Weighted clusters for the spin-1/2 Heisenberg model in a field on the doubly decorated diamond lattice, J = (1, 1), h = 1.5

Spins 1/2 sit on the infinite diamond lattice with two extra sites in a row on every bond. Its 3D cell has ten sites (A1, A2, B1 to B8), and B3(0,−1,0) is B3 shifted by (0,−1,0) cells. Each cell's twelve bonds form two symmetry classes:
class 1, J₁ = 1: A1–B1, A1–B2, A1–B5, A1–B7, A2–B3(0,−1,0), A2–B4, A2–B6, A2–B8 (making four-arm stars)
class 2, J₂ = 1: B1–B3, B2–B4, B5–B6(1,0,0), B7–B8(0,0,−1) (making dimers)
H = Σ J Sᵢ·Sⱼ − h Σ Sᶻᵢ counts each bond once, with h = 1.5 and ħ = 1. Bound the ground-state energy per site, e.

Bounds are rounded outwards (lower ones down, upper ones up), and the levels in the term-by-term sum down; a tiny safety margin can shift even round values. Gaps and percentages come from the printed numbers.

Let c₁, c₂ be the means of ⟨S·S⟩ over each class and m(A), m(B) those of ⟨Sᶻ⟩ over each letter's sites. Then e = 0.8 c₁ + 0.4 c₂ − 0.3 m(A) − 1.2 m(B). Let each bond take the field 0.375 |J| from an A site and 0.75 |J| from a B site. One bond splits by its total Sᶻ, with levels −0.25 ± √(0.5² + 0.1875²), −0.3125, 0.8125 in class 1; −0.75, 0.25, −0.5, 1 in class 2. Term by term, e ≥ −(4/5) × 0.7841 − (2/5) × 0.75 > −0.9273.

Any state bounds e from above. These repeat a unit along the given cell vectors, perhaps with commuting or disjoint gates on top, so that interval arithmetic can evaluate them on the infinite lattice.
optimized unit | repeated by | e ≤
ten unentangled spins | (1,0,0) (0,1,0) (0,0,1) | −0.5729
ten spins with 12 commuting gates exp(−iθSᶻSᶻ), one a bond, in local axes | (1,0,0) (0,1,0) (0,0,1) | −0.6572
one 16-site and one 4-site cluster | (1,0,0) (1,−1,1) (0,1,1) | −0.6516
one 14-site and one 6-site cluster joined by four 4-site and one 2-site gate | (1,0,0) (0,1,2) (0,1,0) | −0.6758

For Anderson's cluster bound, spread one cell's total couplings, 8 for c₁, 4 for c₂, −3 for m(A) and −12 for m(B), over the matching terms in a cluster, to make an operator W. Averaged over its symmetry copies, ⟨W⟩ = 10e in the ground state, so e ≥ λ/10 for its lowest eigenvalue λ. The weights can be tuned, and other terms added with weights that cancel over equivalent places, since neither changes that average. These are six of 15 clusters tried with tuned weights, each the best trade-off of bound and simplicity in its size range, except IV, picked as a weaker contrast:
I, a class-2 bond with its two neighbours: B1, B3, A1, A2(0,1,0)
II, A1 with its four neighbours and two further sites: A1, B1, B3, A2(0,1,0), B2, B5, B7
III, A1 with its four neighbours and four further sites: A1, B1, B2, B5, B7, B3, B4, B6(1,0,0), B8(0,0,−1)
IV, a class-2 bond with its two neighbours and six further sites: B1, B3, A1, A2(0,1,0), B2, B5, B7, B4(0,1,0), B6(0,1,0), B8(0,1,0)
V, A1 with its four neighbours and seven further sites: A1, B1, B3, B2, B5, B7, B4, B6(1,0,0), B8(0,0,−1), A2, A2(1,0,0), A2(0,0,−1)
VI, A1 with its four neighbours and eight further sites: A1, B1, B2, B5, B7, B3, B4, B6(1,0,0), B8(0,0,−1), A2, A2(1,0,0), A2(0,1,0), A2(0,0,−1)

The table has certified lower bounds on e, with the number of free weights in brackets. The gap is from a row's best bound to the best trial state's energy, relative to that energy's magnitude, 0.6758.
cluster | sites | bonds by class | equal weights | tuned weights | added pair terms | added three-site terms | gap | seconds
I | 4 | 2+1 | −0.7741 | none free | none free | none free | 15% | <0.1
II | 7 | 5+1 | −0.8767 | −0.6857 (5) | −0.6851 (13) | −0.6847 (28) | 1.3% | 0.9
III | 9 | 4+4 | −0.7089 | −0.6807 (1) | none free | none free | 0.73% | 1
IV | 10 | 8+1 | −0.8566 | −0.6830 (2) | −0.6822 (6) | −0.6820 (13) | 0.92% | 2
V | 12 | 7+4 | −0.7541 | −0.6796 (7) | −0.6789 (29) | −0.6788 (143) | 0.44% | 9
VI | 13 | 8+4 | −0.7443 | −0.6792 (3) | −0.6789 (7) | not run | 0.46% | 4
On V, tuned weights close 95% of the gap from −0.7541, added pair terms 0.89% and added three-site terms 0.13%.

Number the sites of III from 1 to 9. Each row's terms share its weight evenly.
for | terms | equal weight | mean in a ground state of that W | tuned weight
c₁ | 1–2, 1–3, 1–4, 1–5 | 8 | −0.344 | 8
c₂ | 2–6, 3–7, 4–8, 5–9 | 4 | 0.188 | 4
m(A) | 1 | −3 | −0.109 | −3
m(B) | 2, 3, 4, 5 | −6 | 0.404 | −9.4
m(B) | 6, 7, 8, 9 | −6 | 0.498 | −2.6
Equal weights let m(B) be 0.404 on site 2 but 0.498 on the equivalent site 6. Tuning gives these two terms the weights −2.4 and −0.65, and both means become 0.415 in a mixture of the tuned W's lowest states. For total Sᶻ = 3/2, 5/2, 7/2, 9/2, W's lowest levels are −6.7338, −6.8040, −6.8085, −4.5000, and no other sector goes below the least of them. With these rounded weights, interval Cholesky factorization proves W ≥ −6.8086, so e ≥ −0.6809. The table's −0.6807 comes from a separate certificate, with the weights tuned to seven decimals.

The best lower bound is the table's entry for V with added three-site terms, whose certificate isn't printed. So −0.6788 ≤ e ≤ −0.6758, which is 0.1029 to 0.1059 below the unentangled state's −0.5729. Diagonalizing 10 sites with periods (1,0,0) (0,1,0) (0,0,1) gives an uncertified −0.6803, which the lower bound rules out for the infinite lattice.
uncertified mean | optimum of cluster V | best trial state | difference × coefficient in e
c₁ | −0.3571 | −0.3635 | −0.0051
c₂ | 0.1375 | 0.1624 | 0.0100
m(A) | −0.1917 | −0.2156 | 0.0072
m(B) | 0.4213 | 0.4289 | −0.0091
The last column adds up to 0.0030, which is cluster V's gap.

Retuning cluster V, without added terms, at other values of h gives these bounds, beside its uncertified means:
h | e ≥ | c₁ | c₂ | m(A) | m(B)
0 | −0.4893 | −0.33 | −0.56 | 0.00 | 0.00
0.5 | −0.5015 | −0.33 | −0.53 | 0.03 | 0.06
1 | −0.5488 | −0.35 | −0.24 | −0.04 | 0.23
2 | −0.8290 | −0.36 | 0.14 | −0.19 | 0.42
2.5 | −0.9817 | −0.28 | 0.13 | −0.09 | 0.43
3.5 | −1.4501 | 0.25 | 0.25 | 0.50 | 0.50
Used as a trial state at another h, the original ground state has energy e + (−0.2 m(A) − 0.8 m(B))(h − 1.5), which can't be below that row's bound. Since e ≤ −0.6758, h = 2.5 gives 0.2 m(A) + 0.8 m(B) ≤ (−0.9817 + 0.6758)/(−1) ≤ 0.306 and h = 1 gives 0.2 m(A) + 0.8 m(B) ≥ (−0.5488 + 0.6758)/0.5 ≥ 0.254.